A renormalized lower bound for a spin-½ chain with XXZ, ZXX, XZ and ZX terms

Each site n ∈ ℤ has a spin ½, with Pauli matrices Xₙ, Yₙ, Zₙ, and

H = Σₙ [−XₙXₙ₊₁Zₙ₊₂ − ZₙXₙ₊₁Xₙ₊₂ − XₙZₙ₊₁ − ZₙXₙ₊₁].

Bound the ground-state energy per site, e, by consistent marginals that a matrix-product tensor compresses.

Bounds are rounded outwards (lower ones down, upper ones up). Gaps come from the printed numbers.

Take the matrix-product state with A(↑) = [[15, 3], [−3, 0]] and A(↓) = [[8, −7], [7, 3]]. On the entries 11, 12, 22 of a symmetric M, its transfer map M → ΣAMAᵀ is [[289, −22, 58], [11, −34, −21], [58, 42, 9]], with leading eigenvalue 300.27. Contracting with the left and right fixed points [[0.832, −0.017], [−0.017, 0.168]] and [[0.832, 0.017], [0.017, 0.168]] (shown rounded) gives ⟨XₙXₙ₊₁Zₙ₊₂⟩ = 0.430215, ⟨ZₙXₙ₊₁Xₙ₊₂⟩ = 0.430215, ⟨XₙZₙ₊₁⟩ = 0.575377 and ⟨ZₙXₙ₊₁⟩ = 0.575377, so e ≤ −2.0111. Bond dimension χ = 32 gives e ≤ −2.03124. The best product state found has −1.73924, which puts the correlation energy at about 0.29200. Gaps to −2.03124, in brackets below, are fractions of that.

Minimizing the energy over density matrices of a window whose left and right marginals agree gives e ≥ −2.667 on 3 sites (218%), −2.085 on 4 (18%), −2.062 on 5 (11%), −2.051 on 6 (6.8%) and −2.0347 on 7 (1.2%), the last in 2 s.

Beyond six sites, keep only ω = (1⊗W⊗1)ρ(1⊗W⊗1)ᵀ, of side 4χ², where W sends the inner spins to the product of their matrices: ↑↑ → [[216, 45], [−45, −9]], ↑↓ → [[141, −96], [−24, 21]], ↓↑ → [[141, 24], [96, 21]], ↓↓ → [[15, −77], [77, −40]], and so on. If R and L multiply in one more spin's matrix on the right and on the left, the next length's ω′ ⪰ 0 has tr_right ω′ = (1⊗R)ω(1⊗R)ᵀ and tr_left ω′ = (L⊗1)ω(L⊗1)ᵀ. The true state meets all these conditions whatever the tensor, so each entry below is a lower bound on e. A column ends when it stalls, closes the gap or grows costly.

sites | side of ρ | the tensor above | a χ = 3 tensor with energy −2.0279 | a χ = 4 tensor with energy −2.0293
8 | 256 | −2.0349 (1.3%), 0.2 s | −2.0338 (0.88%), 0.5 s | −2.0338 (0.88%), 3 s
12 | 4096 | −2.0347 (1.2%), 0.3 s | −2.03202 (0.27%), 1 s | −2.03153 (0.099%), 9 s
16 | 65536 | −2.0347 (1.2%), 0.4 s | −2.03199 (0.26%), 2 s | −2.03148 (0.082%), 20 s
24 | 2²⁴ | not run | −2.03199 (0.26%), 4 s | −2.03147 (0.079%), 37 s

Compression leaves a gap of 0.00023 at best in this table, 15 times smaller than the 0.00346 of seven full sites. A random χ = 2 tensor gives −2.049 (6.1%) on 12 sites. Altogether −2.03147 ≤ e ≤ −2.03124. The lower bound comes from the table's entry for 24 sites and χ = 4, and the upper from the state with χ = 32, by separate certificates that are not printed.

uncertified mean | optimum on 24 sites, χ = 4 | a trial state of large χ
XₙXₙ₊₁Zₙ₊₂ | 0.4471 | 0.4468
ZₙXₙ₊₁Xₙ₊₂ | 0.4471 | 0.4468
XₙZₙ₊₁ | 0.5686 | 0.5688
ZₙXₙ₊₁ | 0.5686 | 0.5688